Hooke's atom, between two solvable couplings

Two electrons in ℝ³ have H = ½(p₁² + p₂² + r₁² + r₂²) + V in oscillator units, with V = 1/r at distance r. In atomic units that is ω = 1. E is the lowest level with relative angular momentum 2 (a singlet) and an unexcited centre of mass.

Bounds are rounded outwards (lower ones down, upper ones up), and λ's fraction of the way between the solvable couplings is rounded down. Relative errors come from the printed numbers.

Write the state as f(r) times the free r² exp(−r²/4). On f, H = 5 + K + V, and means ⟨…⟩ have the weight r⁶ exp(−r²/2). Here Krᵏ = k rᵏ − k(k + 5) rᵏ⁻². With V = λ/r and ε = E − 5, f = Σcₖrᵏ needs k(k + 5)cₖ = λcₖ₋₁ + (k − 2 − ε)cₖ₋₂, with c₀ = 1.

At λ = 0, f = 1 has ε = 0.

To end at degree 1 the series needs ε = 1, and then c₁ = (1/6)λ and c₂ = −1/14 + (1/84)λ². The largest zero of c₂, λ² = 6, λ ≈ 2.44949, gives the nodeless ground state f ≈ 1 + 0.4082r.

ε(λ) is concave, being a minimum of linear functions, and λ = 1 lies at least 0.40824 of the way from 0 to 2.44949, so ε ≥ 0.40824 ≥ 0.4082. The two exact states, used as trial states, give the tangents 1 × 0.42554 ≤ 0.4256 and 1 − 1.44949 × 0.39224 ≤ 0.4315, whose slopes are their means of 1/r. The chord can be rescaled. Give the first problem 0.61 of the relative kinetic energy and 0.532 of the trap, and the second the rest. They use 2.44949(0.39³ × 0.468)^¼ ≈ 0.9999 of λ, so ε ≥ (7/2)√(0.61 × 0.532) + (9/2)√(0.39 × 0.468) − 7/2 ≥ 0.4163.

At λ = 1 itself, take ε = 0.166, the best from a scan, and stop at degree 1, working with exact coefficients and rounding only for display:
f ≈ 1 + (1/6)r
(K + V − 0.166)f ≈ 0.0006667 + 0.1390r.
Both are positive, so Barta gives ε ≥ 0.166.

⟨Krᵏ⟩ = 0 and ⟨r⟩ = μ = (16/5)√(2/π) ≈ 2.553231 give ⟨r²⟩ = 7. So Barta's unrounded f has ⟨f²⟩ ≈ 2.0455, mean 0.166 + 0.253244 and variance 0.002218. The second level is 2 at λ = 0, and it rises with λ, so Temple subtracts 0.002218/(2 − 0.419244).

Against the estimate ε ≈ 0.41815591 from 14 powers:
method | ε | relative error
chord | ≥ 0.4082 | 2.4%
rescaled chord | ≥ 0.4163 | 0.44%
series of degree 1 | ≥ 0.166 | 60%
Temple | ≥ 0.41784 | 0.076%
better tangent | ≤ 0.4256 | 1.8%
mean of Barta's f | ≤ 0.4193 | 0.27%
Hence 5.41784 ≤ E ≤ 5.4193.